A semiclassical series with a proved remainder for a deep well on the line

A particle on the line has H = −d²/dx² + V with V = g²F² and F = cosh⁴x tanh x (ħ²/2m = 1). E₀ is its lowest energy. Enclose E₀ for every g > 0.

The ground state has no node, so work among even states. Put y = sech²x ∈ (0, 1], so that y′ = −2y tanh x, tanh²x = 1 − y.

If exp(−∫W) decays, E₀ lies between the extremes of the local energy U = V + W′ − W². With W = gF + W₁, U = g(F′ − 2FW₁) + A, where A = W₁′ − W₁². F grows while the corrections stay bounded, so the decay is assured.

Here F′ = 4/y² − 3/y, which is 1 where F = 0. W₁ = ((4 + y)/2) tanh x makes the bracket equal to that everywhere, and A = (−16 + 12y + 13y² + y³)/4. Now
  A + 4 = 3y + 13y²/4 + y³/4 ≥ 0
  5/2 − A = 13/2 − 3y − 13y²/4 − y³/4 = (1 − y)(13/2 + 7y/2 + y²/4) ≥ 0
so g − 4 ≤ E₀ ≤ g + 5/2.

At three couplings, the last bounds on E₀ and their gap as a share of the energy itself are
g | lower | upper | numerical (uncertified) | gap
16 | 12.0 | 18.5 | 18.3 | 36%
64 | 60.0 | 66.5 | 66.4 | 9.8%
256 | 252.0 | 258.5 | 258.5 | 2.5%